The transverse-field Ising model on a sawtooth chain of 6 triangles, at Γ = 0.5

With Pauli matrices on 13 sites, H = C − Γ Σ Xᵢ and C = Σ J ZᵢZⱼ over 18 bonds:
J = −1 on the path 1–2–…–13, 1–3, 3–5, 5–7, 7–9, 9–11, 11–13
Bound the lowest energy E₀.

Bounds are rounded outwards (lower ones down, upper ones up), and the values g(b) are rounded down before they are summed. Errors come from the printed bounds.

C is least, −18, in 2 configurations, such as all up. So −18 − 13×0.5 = −24.5 ≤ E₀ ≤ −18. Give each site half of its bonds' energy, of size at most ½Σ|J|. Xᵢ anticommutes with that, so E₀ ≥ −8×√(0.5² + 1²) − 5×√(0.5² + 2²) ≥ −19.253.

No off-diagonal element is positive, so E₀ ≥ min Hψ/ψ over configurations, for any ψ > 0 (Barta). Take ψ = r^(C/2) with r = 0.522. If flipping site i raises C by 2bᵢ, then Hψ/ψ = Σ g(bᵢ) with g(b) = −b/2 − 0.5×0.522ᵇ, which is at least −2.038 at b = 4, −1.137 at 2, −0.5 at 0, −0.835 at −2, −4.735 at −4. The worst configuration at each value of C:
C | configurations | down spins of the worst | Hψ/ψ
−18 | 2 | {} | 5g(4) + 8g(2) ≥ −19.286
−14 | 36 | {1} | 4g(4) + 7g(2) + g(0) + g(−2) ≥ −17.446
−10 | 270 | {3} | 3g(4) + 6g(2) + 3g(0) + g(−4) ≥ −19.171
−6 | 1080 | {1,5} | 2g(4) + 5g(2) + 4g(0) + g(−2) + g(−4) ≥ −17.331
−2 | 2430 | {3,7} | g(4) + 4g(2) + 6g(0) + 2g(−4) ≥ −19.056
2 | 2916 | {1,5,9} | 3g(2) + 7g(0) + g(−2) + 2g(−4) ≥ −17.216
6 | 1458 | {3,7,11} | 10g(0) + 3g(−4) ≥ −19.205
So Barta's bound is E₀ ≥ −19.286.

The eigenvector certifies −18.65652 ≤ E₀ ≤ −18.65651. It has mean X ≈ 0.20, and weight ≈ 0.86 on the 2 minima of C. Optimized Barta and Rayleigh bounds, with sizes counted after symmetry, and errors from that upper end relative to the 0.65651 that it gains below −18:
  log ψ ∝ C (1 parameter): −19.274 (94%) and −18.298 (55%)
  a weight per bond (8 parameters, 0.2 s): −18.834 (27%) and −18.497 (24%)
  + ZᵢZⱼ at distance 2 (17 parameters, 0.3 s): −18.708 (7.8%) and −18.588 (10%)
  + all ZᵢZⱼ (31 parameters, 0.2 s): −18.686 (4.5%) and −18.643 (2.1%)
  + any function of each bᵢ (37 parameters, 0.6 s): −18.6636 (1.1%) and −18.6521 (0.67%)
Minimizing ⟨H⟩ subject only to ⟨O†O⟩ ≥ 0 needs no enumeration. It gives −18.769 (17%; 99 moments) with O spanned by 1 and single Paulis, −18.769 (17%; 221 moments) with bond ZZ too and −18.6576 (0.17%; 1397 moments, 2 s) with all bond strings.

The two simple lower bounds at other fields, each retuned:
Γ | anticommutation ≥ | r | Barta ≥ | E₀ ≤
0.25 | −18.33 | 0.431 | −18.42 | −18.16
1 | −22.50 | 0.6382 | −22.09 | −20.63
3 | −43.33 | 0.838 | −42.26 | −40.79
10 | −131.39 | 0.9498 | −130.87 | −130.47